A quantum dot of 19 unit cubes in three layers

Layer 1:
· · · · · ·
· · · · A ·
B C D E · ·
· · · · · ·

Layer 2:
· · · F G ·
· · H I J ·
· · K L M N
· · · · · ·

Layer 3:
· · · O P ·
· · · · Q ·
· · · · R ·
· · · · S ·

Layers are stacked along z, with x to the right and y up the page. Bound the lowest eigenvalue λ of the continuum −∇² in the union of A to S, with ψ = 0 on its surface. How much does λ rise when one cube is removed?

Bounds, including those on each rise, are rounded outwards (lower ones down, upper ones up). Gaps and rises come from the printed bounds.

Enlarging the dot lowers λ, so the enclosing 6×4×3 box gives λ ≥ π²(1/36 + 1/16 + 1/9) ≥ 1.987. The ball of the same volume 19, with a radius just under 1.6554, lies lower too (Faber–Krahn), so λ ≥ π²/1.6554² ≥ 3.601. Along a wall-to-wall chord of length ℓ, the kinetic energy is at least π²/ℓ² per unit probability. Summed over the axis-parallel chords through a point, 1/ℓ² is 1/9 + 1/9 + 1/9 = 1/3 in J; 1/16 + 1/9 + 1/4 = 61/144 in L and M; 1/16 + 1/4 + 1/4 = 9/16 in K and P; 1/9 + 1/4 + 1/4 = 11/18 in F and G; 1/16 + 1/9 + 1 = 169/144 in Q; 1/9 + 1/9 + 1 = 11/9 in I; and no less in A, B, C, D, E, H, N, O, R and S. So λ ≥ π²/3 ≥ 3.289.

A plane section, which costs at least its own lowest level (certified separately), can replace two of the chords. Each cube then pays for its section and for the chord normal to it.

normal | sections and their lower bounds | a cheapest cube | λ ≥
x | AGJMPQRS 3.21; EFILO 8.98; DHK 9.58; B, C, N 19.73 | M: 3.21 + π²/16 | 3.82
y | BCDEKLMNR 4.46; FGOP 4.93; AHIJQ 8.00; S 19.73 | R: 4.46 + π²/16 | 5.07
z | FGHIJKLMN 2.67; OPQRS 9.31; BCDE 10.48; A 19.73 | J: 2.67 + π²/9 | 3.76

The inscribed 2×3×1 box FGIJLM gives λ ≤ 49π²/36 ≤ 13.44. A better trial state mixes the normalized ground states of four boxes, each extended by zero: u₁ on FGIJLM (2×3×1, level 13.44), u₂ on GJMPQR (1×3×2, level 13.44), u₃ on FGOP (2×1×2, level 14.81) and u₄ on AJQ (1×1×3, level 20.84). Where they overlap, (∫uᵢuⱼ, ∫∇uᵢ·∇uⱼ) is (0.360, 2.18) for u₁u₂; (0.214, 1.30) for u₁u₃ and u₂u₃; (0.307, 1.44) for u₁u₄; (0.580, 7.01) for u₂u₄. These are rounded to the safe side, and ψ = 10u₁ + 9u₂ + 5u₃ + u₄ has ∫ψ² ≥ 329.04 and ∫|∇ψ|² ≤ 3618.11, so λ ≤ 11.00.

Hersch's method gives each shared face its own number p, and adds p∫ψ² over that face to the energy on one side and −p∫ψ² on the other, which changes nothing in total. Each cube then separates into intervals with these Robin coefficients at their ends (∞ at walls), and λ is at least the lowest cube's level. The table gives each interval's two coefficients and its ground state, with rounded constants and coordinates measured within the cube, and adds up the exact levels, each rounded down.

cube | x ends: ground state | y | z | level ≥
A | (∞, ∞): sin(πx) | (∞, ∞): sin(πy) | (∞, −3.3): sinh(3.29z) | 9.86 + 9.86 − 10.83 = 8.89
B | (∞, −3.3): sinh(3.29x) | (∞, ∞): sin(πy) | (∞, ∞): sin(πz) | −10.83 + 9.86 + 9.86 = 8.89
C | (3.3, −3.3): exp(3.3x) | (∞, ∞): sin(πy) | (∞, ∞): sin(πz) | −10.89 + 9.86 + 9.86 = 8.83
D | (3.3, −1.2): sinh(1.06x + 0.33) | (∞, ∞): sin(πy) | (∞, −1.1): sinh(0.553z) | −1.13 + 9.86 − 0.31 = 8.42
E | (1.2, ∞): sin(2.09(1−x)) | (∞, ∞): sin(πy) | (∞, −2.4): sinh(2.36z) | 4.37 + 9.86 − 5.56 = 8.67
F | (∞, −0.5): sin(1.17x) | (0, ∞): cos(πy/2) | (∞, 1.3): sin(2.12z) | 1.35 + 2.46 + 4.49 = 8.30
G | (0.5, ∞): sin(1.84(1−x)) | (−0.5, ∞): sin(1.17(1−y)) | (∞, 0.7): sin(1.92z) | 3.37 + 1.35 + 3.68 = 8.40
H | (∞, −1.6): sinh(1.43x) | (−0.8, ∞): sin(0.759(1−y)) | (∞, ∞): sin(πz) | −2.04 + 0.57 + 9.86 = 8.39
I | (1.6, −1.2): sinh(1.16x + 0.92) | (−0.1, 0): cosh(0.322(1−y)) | (∞, ∞): sin(πz) | −1.36 − 0.11 + 9.86 = 8.39
J | (1.2, ∞): sin(2.09(1−x)) | (0.5, 0.5): cos(0.960y − 0.48) | (3.3, 1.4): sin(1.76z + 0.49) | 4.37 + 0.92 + 3.08 = 8.37
K | (∞, −0.9): sin(0.542x) | (∞, 0.8): sin(1.96y) | (1.1, ∞): sin(2.06(1−z)) | 0.29 + 3.83 + 4.24 = 8.36
L | (0.9, −0.4): sin(0.346x + 0.37) | (∞, 0.1): sin(1.63y) | (2.4, ∞): sin(2.36(1−z)) | 0.11 + 2.66 + 5.58 = 8.35
M | (0.4, 3.3): sin(1.43(1−x) + 0.41) | (∞, −0.5): sin(1.17y) | (∞, 1.7): sin(2.22z) | 2.05 + 1.35 + 4.94 = 8.34
N | (−3.3, ∞): sinh(3.29(1−x)) | (∞, ∞): sin(πy) | (∞, ∞): sin(πz) | −10.83 + 9.86 + 9.86 = 8.89
O | (∞, −1.1): sinh(0.553x) | (∞, ∞): sin(πy) | (−1.3, ∞): sinh(0.978(1−z)) | −0.31 + 9.86 − 0.96 = 8.59
P | (1.1, ∞): sin(2.06(1−x)) | (0.4, ∞): sin(1.79(1−y)) | (−0.7, ∞): sin(0.921(1−z)) | 4.24 + 3.20 + 0.84 = 8.28
Q | (∞, ∞): sin(πx) | (0.3, −0.4): cosh(0.477y + 0.74) | (−1.4, ∞): sinh(1.14(1−z)) | 9.86 − 0.23 − 1.31 = 8.32
R | (∞, ∞): sin(πx) | (3.3, −0.3): sin(0.985y + 0.29) | (−1.7, ∞): sinh(1.55(1−z)) | 9.86 + 0.97 − 2.42 = 8.41
S | (∞, ∞): sin(πx) | (∞, −3.3): sinh(3.29y) | (∞, ∞): sin(πz) | 9.86 − 10.83 + 9.86 = 8.89

Hence λ ≥ 8.28, set by P, which beats the planes' 5.07. Subdividing tightens this. Each row below uses the optimal p on its grid for the lower bound, and Rayleigh–Ritz with piecewise triquadratic functions for the upper one. Graded parts grow as 1:3:5 from both ends.

parts per side | numbers p | functions | lower | upper | gap/upper | time
1 | 25 | 51 | 8.39 | 9.80 | 14% | 10 ms
2 equal | 328 | 759 | 8.67 | 9.57 | 9.4% | 50 ms
4 equal | 3136 | 7791 | 9.03 | 9.47 | 4.6% | 0.7 s
4 graded | 3136 | 7791 | 9.14 | 9.44 | 3.2% | 0.6 s
6 graded | 11160 | 28391 | 9.26 | 9.42 | 1.7% | 7.3 s

Removing a cube can only raise λ. The same method encloses the new level, here for seven of the cubes, favouring the well-occupied ones, beside the (uncertified) probability that each held before. Rises are measured from [9.26, 9.42].

removed | probability | lower | upper | rise
G | 14% | 10.24 | 10.57 | 8.7% to 15%
I | 12% | 11.39 | 11.62 | 20% to 26%
J, which cuts off A | 31% | 11.52 | 11.76 | 22% to 27%
L | 5.9% | 9.70 | 9.99 | 2.9% to 7.9%
M, which cuts off N | 8.9% | 9.97 | 10.24 | 5.8% to 11%
O | 2.0% | 9.54 | 9.84 | 1.2% to 6.3%
Q | 7.1% | 10.44 | 10.73 | 10% to 16%